Building a superpotential for a potential that changes its power in two dimensions, one function at a time

In the continuum in two dimensions, H = −∇² + V(r) (ħ = 1, mass ½), with V(r) = 0.5(1 + r²)^(3/2). Bound the lowest level E with m = 0 and with |m| = 1 by factorizing H. Errors are relative to the kinetic energy.

Bounds are rounded outwards (lower ones down, upper ones up). Errors come from the printed numbers, unless stated otherwise; those marked "under" are worst cases, rounded up.

For m = 0 and any φ(r), let A = d/dr − 1/(2r) + φ. On reduced radial functions H = A†A + L, where L = V + φ′ + φ/r − φ², so E ≥ inf L (Barta), as A†A ≥ 0. If the solution of Au = 0 has a finite norm and energy, it gives the upper bound ⟨L⟩. Maximizing inf L is a convex problem. Of 33 candidate terms, each step adds the one that does best and can be rounded and proved in interval arithmetic, with near ties going to the shorter formula. A few of the others, picked by rank, are compared with it, using unrounded and uncertified optima. The tables give each step's bounds, L at a few radii, and the time to round and prove the lower bound. Errors are measured from the middle of the node count's interval.

1. Alone, r leaves an error of 11%. Using r/√(4 + r²) instead would make it 2.8 times as large, and using r/(4 + r²) instead would make it 4.5 times as large. With φ = r, L = 2 − r² + 0.5(1 + r²)^(3/2) ≥ 2.4, tightest at r ≈ 0.88. Here u = √r exp(−0.5r²).
2. Adding r e^(−0.25r²) removes 95% of the error. That gain would be 97% as large with r/√(4 + r²), under 1% with √(1 + r) and under 1% with a constant. With φ = 1.27r − 0.264r e^(−0.25r²), L = 2.54 − 1.6129r² + 0.5(1 + r²)^(3/2) − 0.528e^(−0.25r²) + 0.80256r²e^(−0.25r²) − 0.069696r²e^(−0.5r²) ≥ 2.512, tightest at r ≈ 0 and 1.2. Here u = √r exp(−0.635r² − 0.528e^(−0.25r²)).
3. Adding r/(4 + r²) removes 44% of the error. That gain would be 97% as large with r e^(−r²), 16% with a constant and under 1% with 1/r. With φ = 1.256r − 0.4r e^(−0.25r²) + 0.612r/(4 + r²), L = 2.512 − 1.577536r² + 0.5(1 + r²)^(3/2) + 1.224/(4 + r²) − 1.537344r²/(4 + r²) − 1.598544r²/(4 + r²)² − 0.8e^(−0.25r²) + 1.2048r²e^(−0.25r²) + 0.4896r²e^(−0.25r²)/(4 + r²) − 0.16r²e^(−0.5r²) ≥ 2.5145, tightest at r ≈ 0.62 and 1.5.
4. Adding r/√(4 + r²) removes 94% of the error. That gain would be 45% as large with r e^(−r²). With φ = 2.303r + 0.217r e^(−0.25r²) + 2.199r/(4 + r²) − 4.12123r/√(4 + r²), φ′ = 2.303 + 0.1085(2 − r²)e^(−0.25r²) − 2.199(2 + r)(r − 2)/(4 + r²)² − 16.48492/(4 + r²)^(3/2) and L ≥ 2.51753, tightest at r ≈ 0.66 and 1.5.
5. Adding r/√(1 + r²) removes 85% of the error. That gain would be 95% as large with r/(1 + r²). With φ = 2.289r + 0.189r e^(−0.25r²) + 2.3524r/(4 + r²) − 4.09163r/√(4 + r²) − 0.011439r/√(1 + r²), φ′ = 2.289 + 0.0945(2 − r²)e^(−0.25r²) − 2.3524(2 + r)(r − 2)/(4 + r²)² − 16.36652/(4 + r²)^(3/2) − 0.011439/(1 + r²)^(3/2) and L ≥ 2.517691, tightest at r ≈ 0, 0.80 and 1.5.

A validated node count gives 2.51771994 < E < 2.51771995, with a kinetic energy near 1.11.
step | lower | error | upper | error | L(0.07) | L(0.39) | L(0.8) | L(1.3) | L(2) | time
1 | 2.4 | 11% | 2.535 | 1.6% | 2.50 | 2.47 | 2.41 | 2.52 | 3.59 | 10 ms
2 | 2.512 | 0.52% | 2.51791 | 0.017% | 2.5120 | 2.5124 | 2.5132 | 2.5125 | 2.628 | 50 ms
3 | 2.5145 | 0.29% | 2.517783 | 0.0057% | 2.5179 | 2.5157 | 2.5153 | 2.5163 | 2.5585 | 0.1 s
4 | 2.51753 | 0.017% | 2.517719953 | under 2×10⁻⁶% | 2.51825 | 2.51776 | 2.51758 | 2.51760 | 2.51938 | 0.2 s
5 | 2.517691 | 0.0026% | 2.517719942 | under 8×10⁻⁷% | 2.517696 | 2.517745 | 2.517692 | 2.517713 | 2.517966 | 0.3 s

Refitting without one term multiplies the final unrounded error by 160 (r), 18 (r e^(−0.25r²)), 98 (r/(4 + r²)), 75 (r/√(4 + r²)) and 6.5 (r/√(1 + r²)). At step 4 the dual optimum (uncertified), the lowest-energy distribution that these terms can't rule out, puts probabilities 0.7124, 0.2858 and 0.0018 at r ≈ 0.6153, 1.475 and 2.959. Its ⟨r⟩ ≈ 0.865 and ⟨V⟩ ≈ 1.41 compare with the true 0.848 and 1.41.

For |m| = 1, L = V + φ′ + 3φ/r − φ².

1. Alone, r leaves an error of 6.8%. Using r/√(25 + r²) instead would make it 1.5 times as large, and using r/(25 + r²) instead would make it 1.9 times as large. With φ = 1.1r, L = 4.4 − 1.21r² + 0.5(1 + r²)^(3/2) ≥ 4.56, tightest at r ≈ 1.3. Here u = r^(3/2) exp(−0.55r²).
2. Adding r/(25 + r²) removes 91% of the error. That gain would be 98% as large with r e^(−0.25r²). With φ = 2.22r − 28.8r/(25 + r²), L = 8.88 − 4.9284r² + 0.5(1 + r²)^(3/2) − 115.2/(25 + r²) + 127.872r²/(25 + r²) − 771.84r²/(25 + r²)² ≥ 4.706, tightest at r ≈ 1.2. Here u = r^(3/2) (25 + r²)^(14.4) exp(−1.11r²).
3. Adding r/(4 + r²) removes 99% of the error. That gain would be 98% as large with r/√(4 + r²). With φ = 2.117r − 24.455r/(25 + r²) − 0.3333r/(4 + r²), L = 8.468 − 4.481689r² + 0.5(1 + r²)^(3/2) − 1.3332/(4 + r²) + 1.4111922r²/(4 + r²) − 97.82/(25 + r²) + 103.54247r²/(25 + r²) + 0.55551111r²/(4 + r²)² − 16.301703r²/((25 + r²)(4 + r²)) − 549.137025r²/(25 + r²)² ≥ 4.7207, tightest at r ≈ 0.99 and 1.9.

A validated node count gives 4.72090234 < E < 4.72090235, with a kinetic energy near 2.35.
step | lower | error | upper | error | L(0.3) | L(0.78) | L(1.2) | L(1.7) | L(2) | time
1 | 4.56 | 6.8% | 4.739 | 0.77% | 4.86 | 4.68 | 4.56 | 4.74 | 5.15 | 10 ms
2 | 4.706 | 0.63% | 4.720930 | 0.0012% | 4.762 | 4.725 | 4.706 | 4.725 | 4.751 | 60 ms
3 | 4.7207 | 0.0086% | 4.72090252 | 7.4×10⁻⁶% | 4.72157 | 4.72078 | 4.72075 | 4.72075 | 4.72080 | 0.2 s

At step 2 the dual optimum (uncertified), the lowest-energy distribution that these terms can't rule out, puts probabilities 0.990 and 0.010 at r ≈ 1.26 and 3.73. Its ⟨r⟩ ≈ 1.28 and ⟨V⟩ ≈ 2.35 compare with the true 1.23 and 2.37.

These factorizations alone put the excitation energy between 2.20298 and 2.20322.